Charge transfer with four strictly correlated electrons on 9 sites of a square lattice

A finite lattice model has four electrons, at most two per site. The sites are A (0,0), B (0,1), C (5,0), D (6,0), E (4,1), F (5,1), G (5,2), H (6,2), J (6,3):

  A         C D
  B       E F
            G H
              J

The softened Coulomb pair energy 180/(r + 1) is rounded to w = 90, 75, 60, 56, 47, 45, 43, 36, 35, 30, 30, 28, 26, 25, 25, 23 at squared distances r² = 1, 2, 4, 5, 8, 9, 10, 16, 17, 25, 26, 29, 36, 37, 40, 45. A pair on one site has w = 180. For 0 ≤ x ≤ 1 the mean occupations are ρ = A 1.1 − x, B 1.8 − x, C x, D 0.2, E 0.3, F 0.2, G 0.2, H x, J 0.2. A plan is a mixture of configurations (lists of occupied sites) with these means, and V(x) is the least mean repulsion of any plan.

The pair energies are
    A   B   C   D   E   F   G   H   J
A 180  90  30  26  35  30  28  25  23
B     180  30  25  36  30  30  25  25
C         180  90  75  90  60  56  43
D             180  56  75  56  60  45
E                 180  90  75  56  47
F                     180  90  75  56
G                         180  90  75
H                             180  90
J                                 180

Lower bounds. For a potential u on the sites, let c be the least of repulsion minus summed u over the 414 configurations. Averaging over a plan gives V(x) ≥ c + Σ u_i ρ_i(x), a line of slope u_C + u_H − u_A − u_B. Each u below is optimal at the stated x, and a configuration that attains c is in brackets.
1. At x = 0, u = (209, 211, 17, 3, 34, 17, 15, 2, 0) has c = 446 − 644 = −198 (AABG) and Σuρ = 626.9 − 401x, so V ≥ 428.9 − 401x.
2. At x = 1, u = (0, 2, 128, 108, 100, 128, 113, 123, 91) has c = 272 − 347 = −75 (ACFJ) and Σuρ = 121.6 + 249x, so V ≥ 46.6 + 249x.
3. Lines 1 and 2 cross at x ≈ 0.59, where u = (33, 123, 44, 22, 55, 63, 34, 22, 0) has c = 268 − 234 = 34 (ABCG) and Σuρ = 298 − 90x, so V ≥ 332 − 90x.
4. Lines 1 and 3 cross at x ≈ 0.31, where u = (116, 207, 27, 14, 39, 29, 27, 14, 0) has c = 450 − 559 = −109 (ABBF) and Σuρ = 525.9 − 282x, so V ≥ 416.9 − 282x.
5. Lines 2 and 3 cross at x ≈ 0.84, where u = (0, 2, 50, 30, 22, 50, 35, 45, 13) has c = 256 − 97 = 159 (ABCH) and Σuρ = 35.8 + 93x, so V ≥ 194.8 + 93x.
6. Lines 1 and 4 cross at x ≈ 0.10, where u = (119, 209, 26, 12, 41, 26, 24, 11, 0) has c = 450 − 563 = −113 (ABBC) and Σuρ = 531.8 − 291x, so V ≥ 418.8 − 291x.
7. Lines 3 and 4 cross at x ≈ 0.44, where u = (106, 196, 29, 16, 40, 42, 27, 15, 0) has c = 450 − 540 = −90 (ABBF) and Σuρ = 498.4 − 258x, so V ≥ 408.4 − 258x.
8. Lines 3 and 5 cross at x ≈ 0.75, where u = (5, 95, 32, 12, 27, 51, 40, 28, 0) has c = 268 − 172 = 96 (ABCG) and Σuρ = 205.2 − 40x, so V ≥ 301.2 − 40x.
9. Lines 1 and 6 cross at x ≈ 0.09, where u = (209, 211, 26, 12, 43, 26, 24, 11, 0) has c = 446 − 653 = −207 (AABG) and Σuρ = 635 − 383x, so V ≥ 428 − 383x.
10. Lines 4 and 6 cross at x ≈ 0.21, where u = (118, 208, 28, 15, 40, 29, 27, 14, 0) has c = 436 − 549 = −113 (ABBD) and Σuρ = 530.4 − 284x, so V ≥ 417.4 − 284x.
11. Lines 4 and 7 cross at x ≈ 0.35, where u = (105, 196, 27, 14, 39, 40, 27, 14, 0) has c = 450 − 537 = −87 (ABBF) and Σuρ = 496.2 − 260x, so V ≥ 409.2 − 260x.
12. Lines 3 and 7 cross at x ≈ 0.45, where u = (34, 124, 34, 21, 45, 52, 32, 20, 0) has c = 268 − 224 = 44 (ABCG) and Σuρ = 295.1 − 104x, so V ≥ 339.1 − 104x.
13. Lines 3 and 8 cross at x ≈ 0.62, where u = (5, 95, 28, 8, 27, 47, 36, 24, 0) has c = 268 − 164 = 104 (ABCG) and Σuρ = 202.8 − 48x, so V ≥ 306.8 − 48x.
14. Lines 3 and 12 cross at x ≈ 0.51, where u = (33, 123, 43, 21, 54, 62, 33, 21, 0) has c = 268 − 232 = 36 (ABCG) and Σuρ = 297.1 − 92x, so V ≥ 333.1 − 92x.

Upper bounds. At both ends, and wherever the highest line changes, a plan attains it:
x = 0: 0.2 ABBD + 0.2 ABBE + 0.2 ABBF + 0.2 ABBG + 0.1 AABJ + 0.1 ABEJ costs 0.2·436 + 0.2·467 + 0.2·450 + 0.2·448 + 0.1·431 + 0.1·256 = 428.9.
Lines 1 and 9, x = 0.9/18 = 0.05: 0.2 ABBD + 0.2 ABBF + 0.2 ABEJ + 0.15 ABBG + 0.1 ABBE + 0.05 AABG + 0.05 ABBC + 0.05 ABBH costs 0.2·436 + 0.2·450 + 0.2·256 + 0.15·448 + 0.1·467 + 0.05·446 + 0.05·450 + 0.05·435 = 408.85.
Lines 9 and 6, x = 9.2/92 = 0.1: 0.2 ABBD + 0.2 ABBF + 0.2 ABBG + 0.2 ABEJ + 0.1 ABBC + 0.1 ABEH costs 0.2·436 + 0.2·450 + 0.2·448 + 0.2·256 + 0.1·450 + 0.1·267 = 389.7.
Lines 6 and 10, x = 1.4/7 = 0.2: 0.2 ABBF + 0.2 ABBG + 0.2 ABCJ + 0.2 ABEH + 0.1 ABBD + 0.1 BBDE costs 0.2·450 + 0.2·448 + 0.2·241 + 0.2·267 + 0.1·436 + 0.1·358 = 360.6.
Lines 10 and 4, x = 0.5/2 = 0.25: 0.2 ABBF + 0.2 ABCJ + 0.15 ABEH + 0.15 BBDE + 0.1 ABBG + 0.1 ABBH + 0.05 ABCG + 0.05 ABDG costs 0.2·450 + 0.2·241 + 0.15·267 + 0.15·358 + 0.1·448 + 0.1·435 + 0.05·268 + 0.05·255 = 346.4.
Lines 4 and 11, x = 7.7/22 = 0.35: 0.2 ABBF + 0.2 ABCJ + 0.15 ABDG + 0.15 ABEH + 0.1 BBCH + 0.1 BBEH + 0.05 ABCG + 0.05 BBDE costs 0.2·450 + 0.2·241 + 0.15·255 + 0.15·267 + 0.1·346 + 0.1·358 + 0.05·268 + 0.05·358 = 318.2.
Lines 11 and 7, x = 0.8/2 = 0.4: 0.2 ABEH + 0.2 BBCH + 0.1 ABBF + 0.1 ABCG + 0.1 ABCJ + 0.1 ABDG + 0.1 ABFJ + 0.1 BBDE costs 0.2·267 + 0.2·346 + 0.1·450 + 0.1·268 + 0.1·241 + 0.1·255 + 0.1·254 + 0.1·358 = 305.2.
Lines 7 and 12, x = 69.3/154 = 0.45: 0.3 BBCH + 0.2 ABFJ + 0.15 ABCG + 0.15 ABEH + 0.1 ABDE + 0.05 ABDG + 0.05 BBDE costs 0.3·346 + 0.2·254 + 0.15·268 + 0.15·267 + 0.1·268 + 0.05·255 + 0.05·358 = 292.3.
Lines 12 and 14, x = 6/12 = 0.5: 0.2 ABCG + 0.2 ABEH + 0.2 BBCH + 0.1 ABCH + 0.1 ABFJ + 0.1 BBDF + 0.1 BDEJ costs 0.2·268 + 0.2·267 + 0.2·346 + 0.1·256 + 0.1·254 + 0.1·365 + 0.1·234 = 287.1.
Lines 14 and 3, x = 1.1/2 = 0.55: 0.2 ABCG + 0.2 BBCH + 0.15 ABFH + 0.15 BDEJ + 0.1 ABCH + 0.1 ABEH + 0.05 BBDF + 0.05 BCEJ costs 0.2·268 + 0.2·346 + 0.15·275 + 0.15·234 + 0.1·256 + 0.1·267 + 0.05·365 + 0.05·256 = 282.5.
Lines 3 and 13, x = 25.2/42 = 0.6: 0.2 ABCG + 0.2 ABFH + 0.2 BBCH + 0.2 BDEJ + 0.1 ABCH + 0.1 BCEH costs 0.2·268 + 0.2·275 + 0.2·346 + 0.2·234 + 0.1·256 + 0.1·278 = 278.
Lines 13 and 8, x = 5.6/8 = 0.7: 0.2 ABCH + 0.2 BDEH + 0.1 ABCG + 0.1 ABFH + 0.1 BBCH + 0.1 BCEH + 0.1 BCFJ + 0.1 BCGJ costs 0.2·256 + 0.2·258 + 0.1·268 + 0.1·275 + 0.1·346 + 0.1·278 + 0.1·274 + 0.1·263 = 273.2.
Lines 8 and 5, x = 106.4/133 = 0.8: 0.3 ABCH + 0.2 BCFJ + 0.2 BCGH + 0.2 BDEH + 0.1 BCEH costs 0.3·256 + 0.2·274 + 0.2·291 + 0.2·258 + 0.1·278 = 269.2.
Lines 5 and 2, x = 148.2/156 = 0.95: 0.25 BCEH + 0.2 BCGH + 0.15 BCDH + 0.15 BCFH + 0.1 ACHJ + 0.05 ACFJ + 0.05 BCHJ + 0.05 BDEH costs 0.25·278 + 0.2·291 + 0.15·286 + 0.15·306 + 0.1·267 + 0.05·272 + 0.05·269 + 0.05·258 = 283.15.
x = 1: 0.2 BCDH + 0.2 BCEH + 0.2 BCFH + 0.2 BCGH + 0.1 ACHJ + 0.1 CEHJ costs 0.2·286 + 0.2·278 + 0.2·306 + 0.2·291 + 0.1·267 + 0.1·367 = 295.6.
Mixing neighbouring plans attains it in between, so V is exact throughout. Its greatest sag below its end-to-end chord is 76.62, and relative to that the largest gap was 112% with 2 lines, 33% with 3, 22% with 4, 8.7% with 5 to 7, 0.98% with 8, 0.96% with 9 to 11, 0.88% with 12 and 0.11% with 13.

At a kink two potentials are optimal, so their difference stops a combination of counts n from fluctuating:
x | slope | in every optimal plan
0.05 | −401 → −383 | n(ABJ) = 3
0.1 | −383 → −291 | 45n(A) + n(BE) = 47
0.2 | −291 → −284 | 4n(ABE) + 3n(J) + n(C) = 12, and also n(ABCE) = 3
0.25 | −284 → −282 | n(FGHJ) − n(A) = 0
0.35 | −282 → −260 | n(F) − n(AB) = −2
0.4 | −260 → −258 | 2n(CDF) + n(AEH) = 3
0.45 | −258 → −104 | 5n(F) − 5n(J) − 77n(AB) = −154, and also n(AB) = 2
0.5 | −104 → −92 | 11n(F) + 10n(CE) + 2n(GH) + n(DJ) = 12, and also n(CEF) = 1
0.55 | −92 → −90 | n(ABJ) = 2
0.6 | −90 → −48 | 15n(GH) + 14n(J) + 7n(D) + 6n(CF) = 21, and also n(ABE) = 2
0.7 | −48 → −40 | n(ABEJ) = 2
0.8 | −40 → 93 | 23n(CD) + 22n(H) + 18n(J) + 4n(F) − 88n(B) = −43, and also n(B) = 1
0.95 | 93 → 249 | n(AB) = 1
For any bias b between 93 and 249, V(x) − bx is least at x = 0.95.